12 repelling beads joined by 11 springs into a tree

Classical beads a to l move in a plane. Each of the springs ab, bc, bh, bi, bj, bk, bl, cd, de, ef, fg has the energy r²/2, and each of the 66 pairs of beads adds 1/r, r being their distance. Springs can cross. Enclose the lowest energy E₀.

Bounds are rounded outwards (lower ones down, upper ones up), the best c down, and energies in other dimensions up. Unless stated otherwise, gaps come from the printed bounds, and shares of the gap are rounded so that they add up.

For any w > 0, 1/r ≥ m(w) − wr²/2 with m = (3/2)w^(1/3), and equality at w = 1/r³. Giving each pair a weight w leaves Σ m(w) plus a quadratic form in the positions, with the matrix Ω = L − L(w), where L is the springs' graph Laplacian and L(w) that of the weights. So Ω ⪰ 0 proves E₀ ≥ Σ m(w).

Equal weights. The degrees are 1, 7, 2, 2, 2, 2, 1, 1, 1, 1, 1, 1, and det(λ − L) = λ(λ − 1)⁵(λ⁶ − 17λ⁵ + 100λ⁴ − 260λ³ + 301λ² − 131λ + 12). Its lowest nonzero root, 0.1227, must cover the eigenvalue 12w of L(w), so w = 0.01022 (rounded down) and E₀ ≥ 21.48.

Paths. There are 11, 25, 9, 8, 7, 6 pairs at graph distances D = 1, 2, 3, 4, 5, 6. Try w = c/D³. By Cauchy–Schwarz a pair's r² is at most D times the sum of r² along a shortest path, so it loads each spring there by c/D², shared equally among such paths. The loads, divided by c, are
bc: 1 + 7/4 + 7/9 + 7/16 + 7/25 + 6/36 = 4.4119
cd: 1 + 2/4 + 8/9 + 8/16 + 7/25 + 6/36 = 3.3356
de: 1 + 2/4 + 3/9 + 8/16 + 7/25 + 6/36 = 2.78
ab bh bi bj bk bl: 1 + 6/4 + 1/9 + 1/16 + 1/25 + 1/36 = 2.7414
ef: 1 + 2/4 + 2/9 + 2/16 + 7/25 + 6/36 = 2.2939
fg: 1 + 1/4 + 1/9 + 1/16 + 1/25 + 6/36 = 1.6303
Loads up to 1 keep Ω ⪰ 0, so c ≈ 0.2267. The unrounded c gives m ≈ 0.9146, 0.4573, 0.3049, 0.2286, 0.1829, 0.1524 and E₀ ≥ 28.26. Testing Ω directly allows c = 0.3331, for 32.12.

Free weights. E is convex in the Gram matrix of the beads, so its minimum in 11 dimensions is easy to find, and its unrounded distances give the best w, here rounded down.
pairs | D | r | w | m | r in 2D
ab bh bi bj bk bl | 1 | 1.446 | 0.331 | 1.0376 | 1.28–1.55
bc | 1 | 1.917 | 0.141 | 0.7807 | 2.12
cd | 1 | 1.550 | 0.268 | 0.9671 | 1.57
de | 1 | 1.414 | 0.353 | 1.0601 | 1.42
ef | 1 | 1.310 | 0.444 | 1.1443 | 1.31
fg | 1 | 1.145 | 0.666 | 1.3099 | 1.14
ac ch ci cj ck cl | 2 | 2.678 | 0.052 | 0.5599 | 1.66–3.56
ah ai aj ak al hi hj hk hl ij ik il jk jl kl | 2 | 2.166 | 0.0984 | 0.6925 | 1.28–3.00
bd | 2 | 3.467 | 0.0239 | 0.4321 | 3.69
ce | 2 | 2.964 | 0.0383 | 0.5056 | 2.99
df | 2 | 2.724 | 0.0494 | 0.5504 | 2.73
eg | 2 | 2.455 | 0.0675 | 0.6107 | 2.45
ad dh di dj dk dl | 3 | 4.082 | 0.0147 | 0.3674 | 3.06–5.11
be | 3 | 4.881 | 0.00859 | 0.3072 | 5.11
cf | 3 | 4.275 | 0.0128 | 0.3509 | 4.30
dg | 3 | 3.869 | 0.0172 | 0.3872 | 3.87
ae eh ei ej ek el | 4 | 5.432 | 0.00623 | 0.2760 | 4.42–6.52
bf | 4 | 6.192 | 0.00421 | 0.2422 | 6.42
cg | 4 | 5.419 | 0.00628 | 0.2767 | 5.44
af fh fi fj fk fl | 5 | 6.706 | 0.00331 | 0.2235 | 5.71–7.83
bg | 5 | 7.336 | 0.00253 | 0.2044 | 7.56
ag gh gi gj gk gl | 6 | 7.830 | 0.00208 | 0.1915 | 6.84–8.97
Ω has the diagonal 0.099, 4.834, 1.222, 1.2, 1.051, 0.804, 0.228, 0.099, 0.099, 0.099, 0.099, 0.099, and exact elimination finds only the positive pivots 0.1, 0.298, 0.334, 0.307, 0.258, 0.168, 0.0003, 0.0002, 0.0002, 0.0002, 0.0001. So E₀ ≥ 35.45. Weights of 14 digits (<0.01 s) give 35.46, and with the best of 150 descents in 2D,
35.46 ≤ E₀ ≤ 37.14.

Relative to the upper bound, the gap is 42% with equal weights, 24% with paths, 14% with the best c and 4.5% with free weights. The relaxed optimum spans 6 dimensions (numerically), with Σx² = 93.7, 2.35, 2.35, 2.35, 2.35, 2.35 along its principal axes. The trial has Σx² = 104, 7.33. Of the gap, from unrounded values, 0.7% is the quadratic form Ω, and the tangents lose 99.3%, led by the rows of ah (64.7%), ac (20.4%) and ad (6.0%). The best energies found in 1D (51.11) and in 3D (35.99) obey the same bound.